A sum of squares for an Ising model with Dzyaloshinskii–Moriya terms on an infinite chain of period two

Each site has a spin ½ with Pauli matrices X, Y, Z, and a string is a product of these. H is the sum of h over all shifts of the site numbers by multiples of 2. Enclose the ground-state energy per cell, e₀, for
  (a) h = −3Z₁Z₂ − Z₂Z₃ + X₁Z₂ − Z₁X₂ + X₂Z₃ − Z₂X₃
  (b) h = −3Z₁Z₂ − Z₂Z₃ + 2X₁Z₂ − 2Z₁X₂ + X₂Z₃ − Z₂X₃

Bounds are rounded outwards (lower ones down, upper ones up). Unless stated otherwise, percentages come from the rounded numbers as printed.

(a) Giving each term its own lowest eigenvalue, e₀ ≥ −8. The aim is to write the energy as a constant plus squares A†A, whose means cannot be negative. H is unchanged by shifts. Average the ground state over them, and write ≃ between operators that then have equal means. In A†A, two strings with real coefficients leave a cross term only if they commute, and a relative factor i reverses that. Take
  A₁ = 6 − 6Z₂Z₃ + 10X₂Z₃ + 9iZ₁Y₂Z₃
    A₁†A₁ = 253 − 72Z₂Z₃ + 120X₂Z₃ − 108Z₁X₂ − 180Z₁Z₂
  A₂ = 2 − 4Z₂Z₃ + iY₃ + 2iX₁Y₂Z₃ + iZ₁Y₂Z₃ − 2iX₃Y₄Z₅
    A₂†A₂ = 30 − 16Z₂Z₃ − 8Z₂X₃ − 16X₁X₂ − 8Z₁X₂ − 16Z₂Y₃Y₄Z₅
  A₃ = 9Z₃ − 4X₃ − 10Z₄ − 2X₄ − 4iZ₂Y₃ − 2iY₄Z₅
    A₃†A₃ = 221 − 180Z₃Z₄ − 36Z₃X₄ − 72Z₂X₃ + 80X₃Z₄ + 16X₃X₄ − 32Z₂Z₃ + 40X₄Z₅ − 8Z₄Z₅ + 16Z₂Y₃Y₄Z₅ ≃ 221 − 180Z₁Z₂ − 36Z₁X₂ − 72Z₂X₃ + 80X₁Z₂ + 16X₁X₂ − 40Z₂Z₃ + 40X₂Z₃ + 16Z₂Y₃Y₄Z₅
Let W = A₁†A₁ + 3A₂†A₂ + 3A₃†A₃, and compare it with the energy term by term:
operator | coefficient in W | in 240h
Z₁Z₂ | −180 + 3·(−180) = −720 | −720
Z₂Z₃ | −72 + 3·(−16) + 3·(−40) = −240 | −240
X₁Z₂ | 3·80 = 240 | 240
Z₁X₂ | −108 + 3·(−8) + 3·(−36) = −240 | −240
X₂Z₃ | 120 + 3·40 = 240 | 240
Z₂X₃ | 3·(−8) + 3·(−72) = −240 | −240
X₁X₂ | 3·(−16) + 3·16 = 0 | 0
Z₂Y₃Y₄Z₅ | 3·(−16) + 3·16 = 0 | 0
1 | 253 + 3·30 + 3·221 = 1006 | 0
So 240h ≃ W − 1006. As ⟨W⟩ ≥ 0, e₀ ≥ −503/120 ≥ −4.1917.

For an upper bound, take the uniform mixture with Z₁Z₂ = Z₂Z₃ = 1, repeated every two sites. Only products of the fixed strings have nonzero means, so ⟨X₁Z₂⟩ = ⟨Z₁X₂⟩ = ⟨X₂Z₃⟩ = ⟨Z₂X₃⟩ = 0. This gives ⟨h⟩ = −3 − 1 = −4.

Hence −4.1917 ≤ e₀ ≤ −4, a gap of 4.8% of the trial energy's depth below the spectrum's mean (at 0). A ring of 12 sites gives −4.117 (uncertified). Of the unrounded lower bound's slack in that ring, in shares rounded to add up, the squares in turn hold 18%, 62%, 20%.

(b) Term by term, e₀ ≥ −10. Average as before. Take
  A₁ = 1 − 6Z₂Z₃ + 2iY₃ + 4iX₁Y₂Z₃ + 4iZ₁Y₂Z₃ − iX₃Y₄Z₅
    A₁†A₁ = 74 − 12Z₂Z₃ − 24Z₂X₃ − 48X₁X₂ − 48Z₁X₂ − 12Z₂Y₃Y₄Z₅
  A₂ = 9Z₃ − 6X₃ − 10Z₄ − 4X₄ − 2iZ₂Y₃ − 3iY₄Z₅
    A₂†A₂ = 246 − 180Z₃Z₄ − 72Z₃X₄ − 36Z₂X₃ + 120X₃Z₄ + 48X₃X₄ − 24Z₂Z₃ + 60X₄Z₅ − 24Z₄Z₅ + 12Z₂Y₃Y₄Z₅ ≃ 246 − 180Z₁Z₂ − 72Z₁X₂ − 36Z₂X₃ + 120X₁Z₂ + 48X₁X₂ − 48Z₂Z₃ + 60X₂Z₃ + 12Z₂Y₃Y₄Z₅
Let W = A₁†A₁ + A₂†A₂:
operator | in W | in 60h
Z₁Z₂ | −180 | −180
Z₂Z₃ | −12 − 48 = −60 | −60
X₁Z₂ | 120 | 120
Z₁X₂ | −48 − 72 = −120 | −120
X₂Z₃ | 60 | 60
Z₂X₃ | −24 − 36 = −60 | −60
X₁X₂ | −48 + 48 = 0 | 0
Z₂Y₃Y₄Z₅ | −12 + 12 = 0 | 0
1 | 74 + 246 = 320 | 0
So 60h ≃ W − 320. Thus e₀ ≥ −16/3 ≥ −5.3334.

For an upper bound, take the state (unnormalized, with Z = 1 on ↑), repeated every two sites:
  2|↑↑⟩ + |↑↓⟩ − |↓↑⟩ + 2|↓↓⟩ on sites 1 and 2, with ⟨X₁⟩ = ⟨Z₁⟩ = ⟨X₂⟩ = ⟨Z₂⟩ = 0, ⟨X₁Z₂⟩ = −4/5, ⟨Z₁X₂⟩ = 4/5, ⟨Z₁Z₂⟩ = 3/5
A term's mean is the product of its parts' means in the blocks. This gives ⟨h⟩ = −3·(3/5) + 2·(−4/5) − 2·(4/5) = −5.

Hence −5.3334 ≤ e₀ ≤ −5, a gap of 6.7% of the trial energy's depth below the spectrum's mean (at 0). A ring of 12 sites gives −5.270. The squares hold 70%, 30%.